Delsarte–Yudin bounds for 34 particles on the sphere S³ with the Hertzian repulsion max(0, 1 − r/1.1)^(5/2)

N = 34 classical particles lie on the unit sphere in ℝ⁴, and r is the chord between two. The energy E sums max(0, 1 − r/1.1)^(5/2) over all 561 pairs, and E₀ is its minimum. Particles may coincide.

Bounds are rounded outwards (lower ones down, upper ones up). Gaps and the slack on the trial come from the printed bounds, and shares of the slack are rounded so that they add up.

Write max(0, 1 − r/1.1)^(5/2) as f(t), with t = x·y = 1 − r²/2. The zonal polynomials of S³ are P₁ = t, P₂ = (4t² − 1)/3, P₃ = 2t³ − t, P₄ = (16t⁴ − 12t² + 1)/5, P₅ = (16t⁵ − 16t³ + 3t)/3, … By the addition theorem, each structure factor S_k = 1 + (1/17) Σ_pairs P_k(t) is a sum of squares. For h = Σ c_k P_k,
E = 578 c₀ − 17 h(1) + Σ_pairs (f − h) + 17 Σ_(k≥1) c_k S_k,
so E₀ ≥ 578 c₀ − 17 h(1) if h ≤ f and c₁, c₂, … ≥ 0. Numerically f = 0.0188 + 0.0643 P₁ + 0.111 P₂ + 0.134 P₃ + 0.127 P₄ + 0.0980 P₅ + 0.0651 P₆ + 0.0421 P₇ + 0.0318 P₈ + … No coefficient with 1 ≤ k ≤ 20 is below −10⁻⁵.

Linear programs find h, and interval arithmetic proves h ≤ f. The dual optimum (uncertified) gives a particle w partners at each contact point t, and its first negative S_k shows the least degree worth trying next. Up to degree 2 nothing beats h = 0 noticeably.
degree | t (w) with w ≥ 0.01 | f(t) | lower bound | next S_k ≤ −0.002 (k ≤ 20) | seconds
3 | −0.528 (15.8), 0.425 (17.2) | 0, 0.0001 | 0.02 | S₄ = −4.7 | 0.2
4 | −1 (2.2), −0.328 (17.4), 0.508 (13.5) | 0, 0, 0.003 | 0.68 | S₅ = −4.1 | 0.2
5 | −0.746 (7), −0.119 (15.4), 0.565 (10.7) | 0, 0, 0.009 | 1.630 | S₆ = −0.97 | 0.2
7 | −1 (0.62), −0.664 (7.8), −0.07 (14.4), 0.574 (10.2) | 0, 0, 0, 0.01 | 1.793 | S₉ = −1.6 | 0.1
9 | −0.908 (1.6), −0.62 (7.3), −0.06 (14), 0.575 (10.1) | 0, 0, 0, 0.011 | 1.811 | S₁₀ = −1.8 | 0.2
12 | −0.944 (0.75), −0.708 (6), −0.31 (5.6), −0.006 (10.8), 0.578 (9.9) | 0, 0, 0, 0, 0.011 | 1.857 | – | 0.2

The best of 300 descents has, numerically, 8 kinds of site, with t from −0.926 to 0.634. Its S_k start 7.3×10⁻⁶, 0.0043, 0.00065, 0.0022, 0.0094, 0.038, 3.4, 1.9. Its verified energy gives 1.857 ≤ E₀ ≤ 2.017. Relative to the upper bound, the gap is 99% at degree 3, 66% at 4, 19% at 5, 11% at 7, 10% at 9 and 7.9% at 12.

A short certificate is exactly
h = 0.01354 + 0.04585 P₁ + 0.0766 P₂ + 0.08649 P₃ + 0.07005 P₄ + 0.03902 P₅ + 0.01206 P₆ + 0.00294 P₉ + 0.00324 P₁₀ + 0.00139 P₁₁,
with h ≤ f proved on 34 subintervals. It has h(1) = 0.35118 against f(1) = 1, so E₀ ≥ 1.856. Its slack on the trial is 0.161. From unrounded values, the S_k supply 54.8% of that, including S₂ (3.5%), S₅ (3.9%), S₆ (4.9%), S₉ (6.2%) and S₁₀ (33.1%). The table shares out the rest, assigning the trial's pairs to the nearest local minimum of f − h.
t | P₁, P₂, P₃, P₄, P₅, P₆, P₉, P₁₀, P₁₁ | f | h | pairs | share of slack
−0.945 | −0.945, 0.857, −0.743, 0.609, −0.464, 0.316, 0.058, −0.139, 0.193 | 0 | −0.000006 | 16 | 0.4%
−0.708 | −0.708, 0.335, −0.002, −0.199, 0.236, −0.144, −0.142, 0.092, −0.002 | 0 | −0.000004 | 90 | 0.8%
−0.309 | −0.309, −0.206, 0.25, 2×10⁻⁵, −0.167, 0.088, −2×10⁻⁵, 0.091, −0.051 | 0 | −0.000002 | 134 | 1.1%
−0.005 | −0.005, −0.333, 0.005, 0.2, −0.005, −0.143, −0.005, −0.091, 0.005 | 0 | −0.000001 | 150 | 12.5%
0.578 | 0.578, 0.112, −0.192, −0.245, −0.108, 0.068, −0.015, −0.098, −0.092 | 0.011029 | 0.011028 | 171 | 30.4%

The same h gives E₀ ≥ 0.00677N² − 0.17559N for every N.
N | lower | upper
32 | 1.313 | 1.557
33 | 1.578 | 1.756
34 | 1.856 | 2.017
35 | 2.147 | 2.351
36 | 2.452 | 2.679